Bound states of a network with three attractive vertices and four leads

The wires are AC, AE, CD, EF, FH of length 1; AB, BG, CF, DE, DG of length 2. Half-infinite leads start at D (two of them) and H (two of them). A continuous ψ has the energy ∫ψ′² + Σαψ(vertex)², with α = −1 at B, D and F; α = 0 at A, E and H; α = 2 at C and G. Count the levels λ = −κ² below the continuum, and bound them.

Bounds on λ and κ are rounded outwards (lower ones down, upper ones up), and for the supersolution κ coth κℓ is rounded down and κ/sinh κℓ up. Percentages and factors come from the printed bounds, and are rounded up.

For given vertex values, named after the vertices, the least energy is approached with ψ linear on the wires and nearly constant on the leads:

5A²/2 + 9C²/2 + D² + 5E²/2 + 3F²/2 + 3G² + H² − AB − 2AC − 2AE − BG − 2CD − CF − DE − DG − 2EF − 2FH
= (H − F)² + (1/2)(F − C − 2E)² + 3(G − B/6 − D/6)² − (1/12)(B + 6A + D)² + (11/2)(A − 2C/11 + D/11 − 2E/11)² + (42/11)(C − 5D/21 − 13E/42)² + (31/42)(D − 29E/31)² − (43/62)E².

With two negative squares, there are exactly two negative levels.

Cutting every wire at its midpoint lowers all levels, and forcing ψ = 0 at a vertex's neighbours raises the lowest. Either way, each attractive vertex is left at the centre of a star, whose κ solves one equation.

vertex | cut star | pinned star
B | κ[2 tanh(κ)] = 1, κ ≤ 0.772 | unbound: Σ1/ℓ = 1 ≥ 1
D | κ[2 + tanh(κ/2) + 2 tanh(κ)] = 1, κ ≤ 0.352 | unbound: Σ1/ℓ = 2 ≥ 1
F | κ[2 tanh(κ/2) + tanh(κ)] = 1, κ ≤ 0.745 | unbound: Σ1/ℓ = 5/2 ≥ 1

So λ₁ ≥ −0.596. No pinned star binds, though the network does.

For given vertex values, the least energy plus κ²∫ψ² is a quadratic form. Its matrix Q has the diagonal α + κ×(leads) + Σκ coth κℓ and the off-diagonals −κ/sinh κℓ. At κ = 0.4, (κ coth κℓ, κ/sinh κℓ) is (1.052, 0.974) for ℓ = 1; (0.602, 0.451) for ℓ = 2. Rounded down and applied to (30, 104, 12, 15, 22, 24, 17, 13), Q gives

A: 2.706×30 − 0.451×104 − 0.974×(12 + 22) = 1.16
B: 0.204×104 − 0.451×(30 + 17) = 0.019
C: 4.706×12 − 0.974×(30 + 15) − 0.451×24 = 1.818
D: 2.056×15 − 0.974×12 − 0.451×(22 + 17) = 1.563
E: 2.706×22 − 0.974×(30 + 24) − 0.451×15 = 0.171
F: 1.706×24 − 0.451×12 − 0.974×(22 + 13) = 1.442
G: 3.204×17 − 0.451×(104 + 15) = 0.799
H: 1.852×13 − 0.974×24 = 0.7

Such a positive vector with no negative row (a supersolution) makes Q positive semidefinite, so λ₁ ≥ −0.16. In general Q has one negative pivot for each level below −κ². Take the pivots from A to H.

At κ = 0.392 they are 2.70, 0.121, 4.13, 1.80, 1.86, 1.02, 0.429, 0.111, and at 0.391 the negative one is H's −0.013, so −0.15367 ≤ λ₁ ≤ −0.15288.
At κ = 0.0608 they are 2.50, −0.094, 4.53, 0.907, 2.26, 0.941, 4.69, 0.00029, and at 0.0607 the negative ones are B's −0.094 and H's −1.4×10⁻⁵, so −0.003697 ≤ λ₂ ≤ −0.003684.

Against those upper bounds, κ² of the deepest cut stars overstates the binding energies by at most a factor of 3.9 and a factor of 151, and the supersolution, with κ set just above the numerical ground state's, overstates the first by at most 4.7%.

With R the inverse of the zero-energy form's matrix, changing one α by −1/Rᵥᵥ makes that form singular, and a level passes through zero.

vertex | α | Rᵥᵥ | the count becomes
A | 0 | 6/43 | 3 for α < −43/6 ≈ −7.17
B | −1 | −464/43 | 1 for α ≥ −421/464 ≈ −0.907
C | 2 | −3/43 | 1 for α ≥ 49/3
D | −1 | 4/43 | 3 for α < −47/4
E | 0 | −62/43 | 1 for α ≥ 43/62 ≈ 0.694
F | −1 | −297/43 | 1 for α ≥ −254/297 ≈ −0.855
G | 2 | 6/43 | 3 for α < −31/6 ≈ −5.17
H | 0 | −254/43 | 1 for α ≥ 43/254 ≈ 0.169